The best shape of cluster for the Emery model on the CuO₂ plane

Spin-½ holes move on an infinite two-dimensional lattice with sites A, B and C in each cell. A is copper, and the rest oxygen. Each cell's bonds, with the far end's cell offset in brackets, are of two types:
  α (Cu–O): A–B, A–C, B–A(1,0), C–A(0,1), with t = 1, V = 1
  β (O–O): B–C, B–C(1,0), C–B(0,1), B–C(1,−1), with t = 0.5, V = 0
Coordination numbers are 4 for A, and 6 for B and C.

  H = Σ_bonds [−t T_ij + V n_i n_j] + Σ_sites [U d_i + ε n_i],

with T_ij = Σ_σ (c†_iσ c_jσ + h.c.), n_i = n_i↑ + n_i↓ and d_i = n_i↑ n_i↓. Here U = 8, ε = 0 on A; U = 3, ε = 1 on B and C. There are n = 1/2 holes per site, or 3/2 per cell, and e is the ground-state energy per site.

Which of these clusters of five sites gives the highest lower bound on e? Sites are named by position, so B10 is site B of cell (1,0).
  (a) A00 B00 B01 C01 C10
  (b) B00 C00 A01 C01 B02
  (c) B02 C10 A11 C11 B12
  (d) A01 B01 C01 C10 C11
  (e) A00 B00 C00 A01 C10
  (f) B01 C01 C10 A11 C11
  (g) A00 B00 C00 A01 B01
  (h) A01 B01 C10 A11 C11
  (i) B01 C10 A11 B11 C11

Bounds are rounded outwards (lower ones down, upper ones up). Gaps come from the printed numbers.

Averaging a ground state over the lattice's symmetries keeps its energy and gives equivalent terms equal means. The equivalent sites are B ~ C. So if a cluster operator h has the same total coefficient, for each type of term, as one cell of H − μ Σ n_i, then 3e − 1.5μ = ⟨h⟩, which is at least the lowest level λ of h over all sectors of particle number and Sᶻ. Each bound has its own best μ, and a cluster's means refer to a mixture of the lowest states of h with the right density. A cell has four α bonds and four β bonds, so with the sites numbered as listed, equal weights are:
cluster | bonds | shape | weight of a bond (α, β) | of a site (A, B)
(a) | α 12, β 25 34 35 | path | 4, 4/3 | 1, 1/2
(b) | α 23 34, β 12 45 | path | 2, 2 | 1, 1/2
(c) | α 23 34, β 14 45 | tree | 2, 2 | 1, 1/2
(d) | α 12 13, β 23 24 25 | triangle, two dangling sites | 2, 4/3 | 1, 1/2
(e) | α 12 13 34, β 23 25 | triangle, two dangling sites | 4/3, 2 | 1/2, 2/3
(f) | α 14 34 45, β 12 13 15 | two triangles, one dangling site | 4/3, 4/3 | 1, 1/2
(g) | α 12 13 34 45, β 23 35 | two triangles | 1, 2 | 1/2, 2/3
(h) | α 12 24 34 45, β 23 25 | two triangles, one dangling site | 1, 2 | 1/2, 2/3
(i) | α 13 23 34 35, β 12 15 24 45 | four triangles | 1, 1 | 1, 1/2

Upper bounds come from trial states. Uncorrelated sites, filled at random so as to minimize just the on-site terms, have energy 0.5. A Hartree–Fock state with no appreciable local spins and about equal densities on equivalent sites gives e ≤ −0.4942. Separate strips holding 13/16 of the bonds, in matrix-product states of bond dimension 50, give e ≤ −0.4624. A gap is the distance from a lower bound to −0.4942, relative to the energy 0.5 + 0.4942 = 0.9942 gained over the uncorrelated sites.

Each bound is at its best μ. N lists the particle numbers in one optimal mixture, with uncertified probabilities.
cluster | equal weights | optimized weights | gap | N | seconds
(a) | −1.5181 | −1.3946 | 91% | 2 (0.53), 3 (0.47) | 0.2
(b) | −1.2131 | −1.1781 | 69% | 2 (0.51), 3 (0.49) | 0.1
(c) | −1.2108 | −1.1359 | 65% | 2 (0.55), 3 (0.45) | 0.2
(d) | −1.2686 | −1.1334 | 64% | 2 (0.56), 3 (0.44) | 0.2
(e) | −1.1912 | −1.1378 | 65% | 2 (0.53), 3 (0.47) | 0.2
(f) | −1.1432 | −1.0577 | 57% | 2 (0.58), 3 (0.40), 4 (0.02) | 0.2
(g) | −1.1224 | −1.0697 | 58% | 2 (0.55), 3 (0.45) | 0.1
(h) | −1.0886 | −0.9972 | 51% | 2 (0.54), 3 (0.46) | 0.2
(i) | −0.9180 | −0.9180 | 43% | 2 (0.80), 4 (0.20) | 0.1

Cluster (i) is best either way. Reweighting helps (d) most, by 0.1352.

The weights of (a), at μ = −0.99, round to
  h = −4 T_12 − 1.67 T_25 − 0.12 T_34 − 0.21 T_35 + 8 d_1 + 4.6 d_2 + 0.14 d_3 + 0.08 d_4 + 1.18 d_5 + 4 n_1 n_2 + 2.75 n_2 + 0.13 n_3 + 0.05 n_4 + 1.05 n_5 + 0.99 n_1.
With 0, 1, 2, … holes the lowest levels are about 0.00, −2.55, −2.701, −2.697, −2.63, −2.34, −1.96, 0.51, 4.45, 19.62, 39.94. The proved minimum gives e ≥ [−2.7006 − 0.99 × 1.5]/3 = −1.3952. A separate certificate, not shown, has less rounded coefficients, and its own minimum over all particle numbers gives −1.3946.

The weights of (h), at μ = 1.41, round to
  h = −1.86 T_12 − 0.62 T_24 − 1.52(T_34 + T_45)/2 − 2(T_23 + T_25)/2 + 2.01 d_1 + 5.99 d_4 + 4.16 d_2 + 1.84(d_3 + d_5)/2 − 0.14 n_1 n_2 + 2.36 n_2 n_4 + 1.78(n_3 n_4 + n_4 n_5)/2 + 0.16 n_2 − 0.98(n_3 + n_5)/2 + 0.51 n_1 − 1.92 n_4.
The levels are about 0.00, −3.19, −5.106, −5.107, −5.01, −4.45, −3.54, 0.39, 5.37, 13.01, 25.54. The proved minimum gives e ≥ [−5.1073 + 1.41 × 1.5]/3 ≥ −0.9975. A separate certificate with less rounded coefficients gives −0.9972.

For (i) the weights, at μ = 2.5, round to
  h = −4(T_13 + T_23 + T_34 + T_35)/4 − 2(T_12 + T_15 + T_24 + T_45)/4 + 8 d_3 + 6(d_1 + d_2 + d_4 + d_5)/4 + 4(n_1 n_3 + n_2 n_3 + n_3 n_4 + n_3 n_5)/4 − 3(n_1 + n_2 + n_4 + n_5)/4 − 2.5 n_3.
The levels are about 0.00, −4.16, −6.504, −6.45, −6.502, −5.79, −5.09, −3.35, −1.41, 5.17, 19.00. The proved minimum gives e ≥ [−6.5044 + 2.5 × 1.5]/3 ≥ −0.9182. A separate certificate with less rounded coefficients gives −0.9180.

The gap 0.4238 of (i) splits among the terms of H by the difference of their uncertified means:
term | coefficient per site | mean in the bound | in the best trial state | part of the gap
T_ij on α bonds | −4/3 | 0.874 | 0.746 | 0.171
T_ij on β bonds | −2/3 | 0.684 | 0.521 | 0.109
d_i on A | 8/3 | 0.043 | 0.052 | 0.024
d_i on B and C | 2 | 0.029 | 0.068 | 0.078
n_i n_j on α bonds | 4/3 | 0.174 | 0.169 | −0.007
n_i on B and C | 2/3 | 0.447 | 0.521 | 0.049

Two shapes can share H, each adding its own λ. Pairing (i) with (a), (b), (c), (d), (e), (f), (g) or (h) gains nothing at this precision.

Result: −0.9180 ≤ e ≤ −0.4942, a gap of 43%. The lower bound comes from the separate certificate for cluster (i).

With U and V tripled, the optimized bounds become (a) −1.2155, (b) −0.7791, (c) −0.7369, (d) −0.7130, (e) −0.7254, (f) −0.5346, (g) −0.6394, (h) −0.5460 and (i) −0.3766, so the lead is unchanged.